Quantum Max Cut on a graph with 5 vertices and 8 edges, with weights

On 5 qubits, hᵢⱼ = (1 − SWAPᵢⱼ)/2 projects on a singlet. Bound the top eigenvalue λ of Σ w hᵢⱼ over the 8 edges:
w = 3 on 2–3, 2–4, 4–5
w = 2 on 2–5, 3–4
w = 1 on 1–2, 1–4, 3–5

Bounds are rounded outwards (lower ones down, upper ones up). Percentages come from the printed bounds, and the share of λ that the matching achieves is rounded down.

Any state's score bounds λ from below. A maximum cut, {1,3,5} | {2,4}, misses 2–4, 3–5, and scores 12/2 as a product state. Singlets on the matching 2–3, 4–5 leave 1/4 on the other edges, and score 6 + 10/4 = 8.5.

From above, a star of d edges has Σh ≤ (d+1)/2, so the positive parts of 2⟨h⟩ − 1 form a fractional matching. Its dual, yᵢ + yⱼ ≥ w with y = 3 on {2}, 2 on {4} and 1 on {5} (0 elsewhere), gives λ ≤ (16 + 6)/2 = 11.

Squares of Hermitian operators are nonnegative, and expand by h² = h and {hᵢⱼ, hᵢₖ} = (hᵢⱼ + hᵢₖ − hⱼₖ)/2. Images are under (2 4)(3 5).
  (10 − 2h₁₂ − 8h₂₃ − 3(h₂₄ + h₂₅))² = 100 − 22h₁₂ − 64h₂₃ − 31.5(h₂₄ + h₂₅) − 8h₁₃ − 3(h₁₄ + h₁₅) − 12(h₃₄ + h₃₅) − 4.5h₄₅, weight 12, 2 images
  (3 − 2(h₂₃ + h₂₄ + h₃₄))² = 9 − 6(h₂₃ + h₂₄ + h₃₄), weight 12, 2 images
  (3 − 2(h₂₃ + h₂₅ + h₃₅))² = 9 − 6(h₂₃ + h₂₅ + h₃₅), weight 1, 2 images
The weighted sum is ≥ 0, with constant 2×12×100 + 2×12×9 + 2×9 = 2634. Dropping non-edges, each coefficient of −h should reach 300w:
  1–2, 1–4: 12×22 + 12×3 = 300
  2–3, 4–5: 12×64 + 12×4.5 + 12×6 + 6 = 900
  2–4: 2×12×31.5 + 2×12×6 = 900
  2–5, 3–4: 12×31.5 + 12×12 + 12×6 + 6 = 600
  3–5: 2×12×12 + 2×6 = 300
So λ ≤ 2634/300 = 8.78.

Diagonalization certifies 8.64497 ≤ λ ≤ 8.64498. Measured from the lower end, the stars are 27% off and these squares 1.6%. At level k of a hierarchy, a semidefinite program finds the best sum of squares of degree-k polynomials in Paulis or swaps:
  Pauli level 1 (6 moments): λ ≤ 10.0160, 16% off
  swap level 1 (15 moments): λ ≤ 8.6506, 0.065% off
  Pauli level 2 (15 moments): λ ≤ 8.64498, <0.001% off
  swap level 2 (15 moments): λ ≤ 8.64498, <0.001% off

Uncertified ⟨h⟩ at swap level 1 (in brackets, the top eigenstate), for one edge of each symmetry class: 0.40 (0.40) on 1–2, 0.97 (0.97) on 2–3, 0.21 (0.21) on 2–4, 0.30 (0.30) on 2–5, 0.20 (0.21) on 3–5.

Total spin 5/2 scores 0. For each lower total spin S, the top eigenvalue, and its bound from swap level 1 with ⟨hS²⟩ = S(S+1)⟨h⟩ imposed:
  S = 3/2, irrep [4,1], dimension 5 − 1 = 4: x/2 ≈ 6.096, where x² − 19x + 83 = 0; bound 6.097
  S = 1/2, irrep [3,2], dimension 10 − 5 = 5: x/2 ≈ 8.645, where x³ − 42x² + 579x − 2624 = 0; bound 8.645
Only S = 1/2 has a bound reaching λ.

By the printed squares alone, the matching achieves 8.5/8.78 ≥ 96.8% of λ.